Moment hierarchy for the spin-1 Heisenberg model on the rhombus-decorated tungsten carbide net

Spins 1 sit on the infinite tungsten carbide net with every bond replaced by two paths of two bonds. Its 3D cell has 14 sites (A1, A2, B1 to B12), and B7(−1,0,0) is B7 shifted by (−1,0,0) cells. Each cell's 24 bonds are equivalent, with J = 1: A1–B1, A1–B2, A1–B3, A1–B4, A1–B5, A1–B6, A1–B7(−1,0,0), A1–B8, A1–B9(−1,0,1), A1–B10, A1–B11(0,0,1), A1–B12, A2–B1, A2–B2, A2–B3(0,0,−1), A2–B4(0,−1,−1), A2–B5(1,0,−1), A2–B6(0,−1,−1), A2–B7, A2–B8(0,−1,0), A2–B9, A2–B10(0,−1,0), A2–B11, A2–B12(1,0,0).
H = Σ J Sᵢ·Sⱼ counts each bond once, with ħ = 1. Bound the ground-state energy per site, e.

Bounds and proved ranges are rounded outwards (lower ends down, upper ends up). Gaps and percentages come from the printed numbers.

Let c be the mean of ⟨S·S⟩ over the bonds. Then e = (12/7)c. Squares give a first bound. Their four-spin terms cancel by S×S = iS, and an unbonded pair is given its extreme S·S.
Let S be A1's spin, and L the sum over B1, B2, B3, B4, B5, B6, B7(−1,0,0), B8, B9(−1,0,1), B10, B11(0,0,1), B12. For U = −13S − L + iS×L and V = 13 + S·L,
  0 ≤ U†·U + V² = 507 + 75S·L + 3L².
On average S·L = 12c and L² ≤ 156, so 900c ≥ −975.
Multiplying by 0.001905 gives e ≥ −1.85738 + R, with the remainder R = −0.00022 c (rounded away from zero). Since c ≤ 1, R ≥ −0.00022. So e ≥ −1.8576.

Any state bounds e from above. These repeat a unit along the given cell vectors, perhaps with commuting or disjoint gates on top, so that interval arithmetic can evaluate them on the infinite lattice.
optimized unit | repeated by | e ≤
14 unentangled spins | (1,0,0) (0,1,0) (0,0,1) | −1.7142
14 spins with 24 commuting gates exp(−iθSᶻSᶻ), one a bond, in local axes | (1,0,0) (0,1,0) (0,0,1) | −1.8410
one 10-site and two 9-site clusters | (1,0,0) (0,1,0) (0,0,2) | −1.7859
one 10-site and two 9-site clusters joined by four 3-site gates | (1,0,0) (0,1,0) (0,0,2) | −1.8082

The matrix ⟨P†Q⟩ over any list of operators is positive semidefinite in every state. A ground state averaged over symmetries keeps its energy, so entries can be equated under translations and 48 point operations, and many vanish or coincide by spin symmetries and time reversal. Optimizing over the remaining entries, or moments, is a semidefinite program, whose dual certificate is verified in interval arithmetic. Lists are centred on A1 and B1, with 1 included, and reach is the sum of an operator's sites' distances from the centre, in bonds. For example, with A1, B1, B2 as sites 0 to 2, the matrix's real part, summed over components, includes
P \ Q | S₀ | S₁ | S₂ | iS₀×S₁ | iS₀×S₂
S₀ | 2 | c | c | −c | −c
S₁ | c | 2 | ⟨S₁·S₂⟩ | c | 0
S₂ | c | ⟨S₁·S₂⟩ | 2 | 0 | c
iS₀×S₁ | −c | c | 0 | 4 − c − ⟨(S₀·S₁)²⟩ | 2⟨S₁·S₂⟩ − Re⟨(S₀·S₁)(S₀·S₂)⟩
iS₀×S₂ | −c | 0 | c | 2⟨S₁·S₂⟩ − Re⟨(S₀·S₁)(S₀·S₂)⟩ | 4 − c − ⟨(S₀·S₂)²⟩

rung | operators added (how many at each centre) | moments | e ≥ | relative gap to −1.8410 | seconds
1 | Sᵢ to reach 1 (13+3) | 9 | −3.4286 | 86% | <0.1
2 | Sᵢ to reach 4 (99+126) | 190 | −3.4286 | 86% | 0.3
3 | Sᵢ·Sⱼ on bonds to reach 3 (24+24) | 230 | −3.4286 | 86% | 0.4
4 | Sᵢ×Sⱼ on bonds to reach 5 (84+44) | 467 | −2.0236 | 9.9% | 1
5 | rank-2 SᵢSⱼ on bonds to reach 3 (24+24) | 467 | −2.0236 | 9.9% | 1
6 | products of spins two steps apart to reach 2 (216+66) | 1317 | −1.8499 | 0.48% | 4
7 | Sᵢ·Sⱼ on bonds to reach 7 (144+144); rank-2 SᵢSⱼ on bonds to reach 5 (84+44); three-spin products to reach 4 (336+96) | 4256 | −1.8488 | 0.42% | 65
Rank 2 is the symmetric traceless part of the tensor product, and pairs two steps apart get all three products. Three-spin products live on connected triples, as Sᵢ(Sⱼ·Sₖ) and Sᵢ·(Sⱼ×Sₖ). The levels of a twelve-arm star require 12c ≥ −13, but rungs 1, 2, 3, 4 and 5 have −24.000, −24.000, −24.000, −14.165 and −14.165. Rung 6 has −12.949.

Starting from rung 6's −1.8499, each group of operators is either dropped or extended by one shell, and the extensions' gains were used to choose rung 7:
operators | e ≥ if dropped | next reach (how many) | moments | e ≥ if extended
Sᵢ | −2.5399 | not run | – | –
Sᵢ·Sⱼ on bonds | −2.0415 | 5 (84+44) | 1585 | −1.8499
Sᵢ×Sⱼ on bonds | −2.0926 | 7 (144+144) | 2317 | −1.8499
rank-2 SᵢSⱼ on bonds | −1.8499 | 5 (84+44) | 1585 | −1.8499
products of spins two steps apart | −2.0236 | not run | – | –
three-spin products | absent | 2 (264+4) | 2154 | −1.8494
Dropping Sᵢ costs most, 0.69 or 7753% of that rung's gap. Of the extensions that were run, that of three-spin products gains most, 0.0005 or 5.6% of that rung's gap.

Rung 7 raises the −1.8576 worked out above to −1.8488, with a separate certificate that isn't printed. So −1.8488 ≤ e ≤ −1.8410, which is 0.1268 to 0.1346 below the unentangled state's −1.7142. Quantum Monte Carlo on 896 sites at temperature 1/20 gives an uncertified −1.8482 ± 0.0003. Minimizing and maximizing a mean under rung 6 and e ≤ −1.8410 bounds it too.
symmetry-averaged mean | rung 7, uncertified | proved range
S·S on A1–A2 (2 steps) | 0.887 | 0.808 to 0.947 (valid, but the solve stopped short)
S·S on A1–B7 (3 steps) | −0.920 | −0.980 to −0.849 (valid, but the solve stopped short)
S·S on A1–B11 (3 steps) | −0.920 | −0.991 to −0.833 (valid, but the solve stopped short)
S·S on A1–A1(1,0,0) (4 steps) | 0.866 | ≥ 0.692 (valid, but the solve stopped short)
S·S on A1–A1(0,0,1) (4 steps) | 0.867 | ≥ 0.632 (valid, but the solve stopped short)